The binding threshold of a well with an algebraic tail in five dimensions

(a) A particle in five dimensions has H = −∇² + V with V = gP and P = 1/(1 + r²)² − 5/(1 + r²)³ (ħ²/2m = 1). Enclose the coupling g* > 0 above which it has a negative level with angular momentum ℓ = 2.
(b) As in (a), with ℓ = 3.

Bounds are rounded outwards (lower ones down, upper ones up). Gaps and percentages come from the rounded numbers as printed.

(a) Writing ψ = r²Yf(r), with Y a spherical harmonic, makes f a radial function in 9 dimensions, with ∇²f = f″ + 8f′/r and weight r⁸. Put y = 1/(1 + r²) ∈ (0, 1], so that y′ = −2ry², r² = 1/y − 1 and P = y² − 5y³. For real W(r), integrating ‖f′ + Wf‖² by parts gives H = A†A + U, with A = d/dr + W and U = V + div W − W², where div W = W′ + 8W/r. As A†A ≥ 0, H ≥ inf U, and a number lies under U if the difference can be written with no negative term. If U ≥ 0 at some g, nothing binds there or at any smaller g.

At g = 31, W = r(7y + 8y²) has
  div W = 49y + 54y² + 32y³ and W² = 49y + 63y² − 48y³ − 64y⁴
  U = 22y² − 75y³ + 64y⁴ = 64y²(y − 75/128)² + 7y²/256 ≥ 0
so g* ≥ 31.

Take f = φ = y⁶. Averaging over the normalized φ², ⟨yⁿ⁺¹⟩/⟨yⁿ⟩ = (2n + 15)/(2(n + 12)), so ⟨y⟩ = 5/8, ⟨y²⟩ = 85/208 and ⟨y³⟩ = 1615/5824. Then
  kinetic = ⟨144y − 144y²⟩ = 90 − 765/13 = 405/13
  potential/g = ⟨y² − 5y³⟩ = 85/208 − 8075/5824 = −5695/5824
so it binds once g > (405/13)/(5695/5824) = 36288/1139, and g* ≤ 36288/1139 < 31.86.

So 31.00 ≤ g* ≤ 31.86, a gap of 2.7% of g* itself. Numerically (uncertified) g* ≈ 31.704. On the same scale the lower bound misses it by 2.2%, and the upper by 0.49%.

(b) Writing ψ = r³Yf(r), with Y a spherical harmonic, makes f a radial function in 11 dimensions, with ∇²f = f″ + 10f′/r and weight r¹⁰. For real W(r), integrating ‖f′ + Wf‖² by parts gives H = A†A + U, with A = d/dr + W and U = V + div W − W², where div W = W′ + 10W/r.

At g = 48, W = r(8y + 11y²) has
  div W = 72y + 93y² + 44y³ and W² = 64y + 112y² − 55y³ − 121y⁴
  U = 8y + 29y² − 141y³ + 121y⁴ = y(y − 2/3)²(425/24 + 121y) + (21/8)y(y − 2/9)² ≥ 0
so g* ≥ 48.

Take f = φ = y⁸. Averaging over the normalized φ², ⟨yⁿ⁺¹⟩/⟨yⁿ⟩ = (2n + 21)/(2(n + 16)), so ⟨y⟩ = 21/32, ⟨y²⟩ = 483/1088 and ⟨y³⟩ = 4025/13056. Then
  kinetic = ⟨256y − 256y²⟩ = 168 − 1932/17 = 924/17
  potential/g = ⟨y² − 5y³⟩ = 483/1088 − 20125/13056 = −14329/13056
so it binds once g > (924/17)/(14329/13056) = 101376/2047, and g* ≤ 101376/2047 < 49.53.

So 48.00 ≤ g* ≤ 49.53, a gap of 3.1% of g* itself. Numerically (uncertified) g* ≈ 49.283. On the same scale the lower bound misses it by 2.6%, and the upper by 0.50%.